Bounds on BHe₂⁷⁺ (line, R = 0.8 bohr) carried over from other molecules

Two electrons move in the continuum around fixed nuclei: He(1), B and He(2) lie on a line in that order, with spacing R, where R = 0.8. In atomic units Ĥ = h₁ + h₂ + 1/r₁₂, with h = −∇²/2 − 2/r_He(1) − 5/r_B − 2/r_He(2). Energies omit the nuclear repulsion, 2·10/0.8 + 4/1.6 = 27.5. The point group is D∞h, of whose rotations about the z axis only multiples of 45° are used to sort the states. How well do certified results for other charges and sizes bound the energy E of its lowest singlet and triplet, with no new integral?

Bounds are rounded outwards (lower ones down, upper ones up), with L/κ and its weighted sum rounded down and the cost of missing charge up. Percentages come from the printed numbers.

Let another molecule have the certified lower bound L, and fit on some of these centres when enlarged κ times. Scaling gives κT − ΣZ/r + 1/r₁₂ ≥ L/κ with its charges Z, where T is the kinetic energy. Averaging over equivalent placings shares those charges out. From a library of solved molecules of comparable charge and size, a linear program picks some, with weights w that use no more repulsion than Ĥ has (Σw ≤ 1), and leave a share t = 1 − Σwκ ≥ 0 of T. If charges totalling z are missing once w is rounded down, they and tT are bounded like a hydrogenic atom, which costs z²/t for singlets and 5z²/(8t) for triplets. Then E is at least Σ wL/κ less that cost. Each row names a molecule, its charges and the centres that it is put on, and κ is the first two centres' distance here over that in the molecule (rounded up if irrational).

singlets of diatomics | L | κ | Z at He(1) | Z at B | L/κ | w
LiHe³⁺ (3, 2) on B, He(1) | −10.109 | 0.8/1.5 = 8/15 | 1 | 3 | −18.955 | 1/3
Be₂⁶⁺ (4, 4) on He(1), B | −23.854 | 0.8/1 = 0.8 | 2 | 4 | −29.818 | 0.25
CB⁹⁺ (6, 5) on B, He(1) | −51.191 | 0.8/0.6 = 4/3 | 2.5 | 6 | −38.394 | 1/6
OC¹²⁺ (8, 6) on B, He(1) | −84.816 | 0.8/0.5 = 1.6 | 3 | 8 | −53.010 | 0.25
weighted sum |  | 1 | 2 | 5 | −33.4244 | 1

No charge is missing, so E ≥ −33.4244.

singlets of up to three centres | L | κ | Z at He(1) | Z at B | L/κ | w
BeHe₂⁶⁺ (2, 4, 2) on He(1), B, He(2) | −21.724 | 0.8/1 = 0.8 | 2 | 4 | −27.155 | 0.841
NeB¹³⁺ (10, 5) on B, He(1) | −119.619 | 0.8/0.4 = 2 | 2.5 | 10 | −59.810 | 0.105
NHe⁷⁺ (7, 2) on B, He(1) | −51.528 | 0.8/0.6 = 4/3 | 1 | 7 | −38.646 | 0.052
weighted sum |  | 7141/7500 | 1.9965 | 4.778 | −31.1270 | 0.998

With z = 2·0.0035 + 0.222 and t = 359/7500, E ≥ −31.1270 − 1.0956 = −32.2226. From above, the library's best singlet trial function for this shape, that of BeHe₂⁶⁺ (2, 4, 2) on He(1), B, He(2), with κ = 0.8, has T ≤ 13.569, 1/r₁₂ ≤ 2.165 and Σ1/r ≥ 2.053 at He(1)/He(2) and 7.310 at B, so E ≤ 13.569/0.8² + (2.165 − 4·2.053 − 5·7.310)/0.8 ≤ −32.044.

triplets of diatomics | L | κ | Z at He(1) | Z at B | L/κ | w
LiHe³⁺ (3, 2) on B, He(1) | −9.062 | 0.8/1.5 = 8/15 | 1 | 3 | −16.992 | 0.551
C₂¹⁰⁺ (6, 6) on He(1), He(2) | −43.352 | 1.6/1.5 = 16/15 | 6 | 0 | −40.643 | 0.021
OC¹²⁺ (8, 6) on B, He(1) | −74.797 | 0.8/0.5 = 1.6 | 3 | 8 | −46.749 | 0.418
ON¹³⁺ (8, 7) on He(1), He(2) | −70.569 | 1.6/1 = 1.6 | 7.5 | 0 | −44.106 | 0.008
weighted sum |  | 1871/1875 | 1.991 | 4.997 | −30.1101 | 0.998

With z = 2·0.009 + 0.003 and t = 4/1875, E ≥ −30.1101 − 0.1292 = −30.2393.

triplets of up to three centres | L | κ | Z at He(1) | Z at B | L/κ | w
BeHe₂⁶⁺ (2, 4, 2) on He(1), B, He(2) | −17.894 | 0.8/1 = 0.8 | 2 | 4 | −22.368 | 1
weighted sum |  | 0.8 | 2 | 4 | −22.3680 | 1

With z = 1 and t = 0.2, E ≥ −22.3680 − 3.1250 = −25.4930. From above, the library's best triplet trial function for this shape, that of BeHe₂⁶⁺ (2, 4, 2) on He(1), B, He(2), with κ = 0.8, has T ≤ 11.163, 1/r₁₂ ≤ 0.993 and Σ1/r ≥ 2.477 at He(1)/He(2) and 5.034 at B, so E ≤ 11.163/0.8² + (0.993 − 4·2.477 − 5·5.034)/0.8 ≤ −25.164.

Solving this system directly shows the losses. In brackets is each bound's distance from the direct upper bound, relative to the ionization energy (the ion's ground energy, from a separate trial function, less this level's upper bound: −17.519 + 32.080 = 14.561 for ¹Σg⁺, −17.519 + 25.248 = 7.729 for ³Σu⁺):

spin | direct enclosure | direct, without electron repulsion | carried lower bounds | carried upper bound
singlet | [−32.0804239, −32.0803971] | −35.042 (20%) | −33.4244 (9.2%), −32.2226 (0.98%) | −32.044 (0.25%)
triplet | [−25.2484886, −25.2484597] | −26.527 (17%) | −30.2393 (65%), −25.4930 (3.2%) | −25.164 (1.1%)

The carried bounds alone put the triplet at least 6.5510 above the singlet.